Heat-bath dynamics of a lattice gas with excluded distances

Each site of an infinite chain is empty (0) or holds a particle (1). There may be no pair of particles at distance 3. A configuration's weight has a factor 1/2 for each pair of particles at distance 1. At rate 1 each site is redrawn given all the others. Bound the generator's gap Δ in equilibrium.

All bounds are rounded outwards (lower ones down, upper ones up). The percentage width comes from the printed bounds, as does the percentage after “at least”, which is rounded down.

Minus the generator is H = Σhᵢ, with projectors hᵢ = 1 − (conditional average over site i). In each context, with a dot for that site, the odds of 0:1 are
1:1 in 000·000 000·010 010·000 010·010
2:1 in 000·100 000·110 001·000 011·000
4:1 in 001·100
Elsewhere its value is forced.
The moves connect all fillings of 4 or more sites, so only constants are invariant.

Path coupling gives Δ ≥ κ if a one-site difference between two copies always heals faster, by κ, than it spreads. It spreads to a neighbour at the difference of that neighbour's two flip rates. The worst contexts, one for each net rate:
context | healing rate | spreading rates at offsets −3,−2,−1,1,2,3 | net
000010·000100 | 1 | 1/3, 0, 2/15, 0, 0, 1/3 | 1/5
000000·000001 | 1 | 1/2, 0, 1/6, 1/6, 0, 0 | 1/6
000000·010000 | 1 | 1/2, 0, 0, 2/15, 0, 1/3 | 1/30
000000·000100 | 1 | 1/2, 0, 1/6, 0, 0, 1/3 | 0
000000·000000 | 1 | 1/2, 0, 1/6, 1/6, 0, 1/2 | −1/3
So it fails.

H² is H plus anticommutators, and only nearby ones can be negative. They obey {hᵢ,hⱼ} ≥ −c(hᵢ + hⱼ), with c the largest canonical correlation below 1 between the two sites, given the rest. The leading cases at each distance, one for each nonzero value:
context | joint weights | c²
000··000 | [[2,2], [2,1]] | 2²/(4·3·4·3) = 1/36
000··100 | [[4,2], [4,1]] | 4²/(6·5·8·3) = 1/45
000·00·000 | [[1,1], [1,0]] | 1²/(2·1·2·1) = 1/4
000·00·100 | [[2,1], [2,0]] | 2²/(3·2·4·1) = 1/6
000·01·100 | [[4,1], [4,0]] | 4²/(5·4·8·1) = 1/10
000·11·000 | [[2,1], [1,0]] | 1²/(3·1·3·1) = 1/9
So c ≤ 1/6, 0 and 1/2 at distances 1, 2 and 3: H² ≥ (1 − 2Σc)H has coefficient −1/3 and fails.

The transfer matrix on 000, 001, 010, 011, 100, 101, 110, 111 is [[2,2,0,0,0,0,0,0], [0,0,2,1,0,0,0,0], [0,0,0,0,2,2,0,0], [0,0,0,0,0,0,2,1], [2,0,0,0,0,0,0,0], [0,0,2,0,0,0,0,0], [0,0,0,0,2,0,0,0], [0,0,0,0,0,0,2,0]]/2. From 4x⁸ − 4x⁷ − 4x⁶ + 4x⁵ − 4x⁴ − 2x³ − x² + 2x + 1 = 0 its top eigenvalue is 1.559, with left vector (1, 0.6412, 0.6984, 0.2056, 0.5595, 0.4478, 0.1741, 0.06592) and right (1, 0.5595, 0.6984, 0.3482, 0.6412, 0.4478, 0.4112, 0.2637). Unrounded, these give P(0000) = 0.2499, P(0001) = 0.1398, P(0010) = 0.1119, P(0011) = 0.0279, P(0100) = 0.1119, P(0101) = 0.0781, P(0110) = 0.0211, P(0111) = 0.0068, P(1000) = 0.1398, P(1010) = 0.0781, P(1100) = 0.0279, P(1110) = 0.0068.

Upper bounds. A test function Σₓe^(ikx)uₓ gives Δ ≤ f/S, its Dirichlet form over its variance, per site. Below, [w] is 1 where the string w occurs and 0 elsewhere. For u = [0] at k = π, f sums probability × rate × |change|² over one direction of each move that contributes: 0(1→0)0 0.190 × 1/2 × 1; 0(1→0)1 0.0279 × 2/3 × 1; 1(1→0)0 0.0279 × 2/3 × 1; 1(1→0)1 0.00677 × 4/5 × 1. S is the Fourier sum of the covariances at all distances, and both come from unrounded values. The best few distinct bounds from each length of string, with k the best multiple of π/2 or π/3 for each u:
u | mean | covariance at distance 0, 1, … | k | S | f | Δ ≤
[0] | 0.747 | 0.189, −0.0291, 0.0211 | π | 0.6052 | 0.1376 | 0.228
[00] | 0.529 | 0.249, 0.109, −0.0305 | π/3 | 0.594 | 0.322 | 0.543
[01] | 0.218 | 0.170, −0.0475, 0.0306 | π | 0.625 | 0.175 | 0.280
[000] | 0.390 | 0.238, 0.0980, 0.00839 | π | 0.1706 | 0.08620 | 0.506
[010] | 0.190 | 0.154, −0.0361, 0.0420 | π | 0.589 | 0.145 | 0.247
[0010] | 0.112 | 0.0994, −0.0125, −0.0125, −0.0125 | π | 0.158 | 0.0826 | 0.523
Optimizing u on 4, 5, 6, 7, 9 sites (4, 6, 9, 18, 50 parameters, 0.07 s) gives Δ ≤ 0.224, 0.222, 0.222, 0.215, 0.215 at k = π.

Lower bounds. Let εₘ be the least nonzero level of m consecutive terms with the worst fixed boundary. Terms more than 3 apart commute, so their products are ≥ 0, and ‖h‖ ≤ 1. Squaring the block and adding its translates, as Knabe did, then gives Δ ≥ (mεₘ − 3²)/(m − 3), which no length below makes positive. A semidefinite program also finds a γ for which H² − γH splits into positive m-term pieces and positive distant products, so Δ ≥ γ.
m | largest matrix | εₘ ≥ | that boundary | unknowns in the program | γ | seconds
4 | 12 | 1/2 | 010…010 | 109 | fails (≈ −0.023) | 0.06
5 | 18 | 0.4423 | 000…000 | 341 | fails (≈ −0.0068) | 0.09
6 | 27 | 0.3982 | 000…000 | 974 | 0.0101 | 0.9
7 | 45 | 0.3701 | 000…000 | 2660 | 0.191 | 5
8 | 75 | 0.3452 | 000…000 | 7198 | 0.200 | 71
9 | 125 | 0.3300 | 000…000 | – | not run | 0.2

So 0.200 ≤ Δ ≤ 0.215, a width of 7.0% of the upper bound. The level ε₉ exceeds Δ by at least 53%.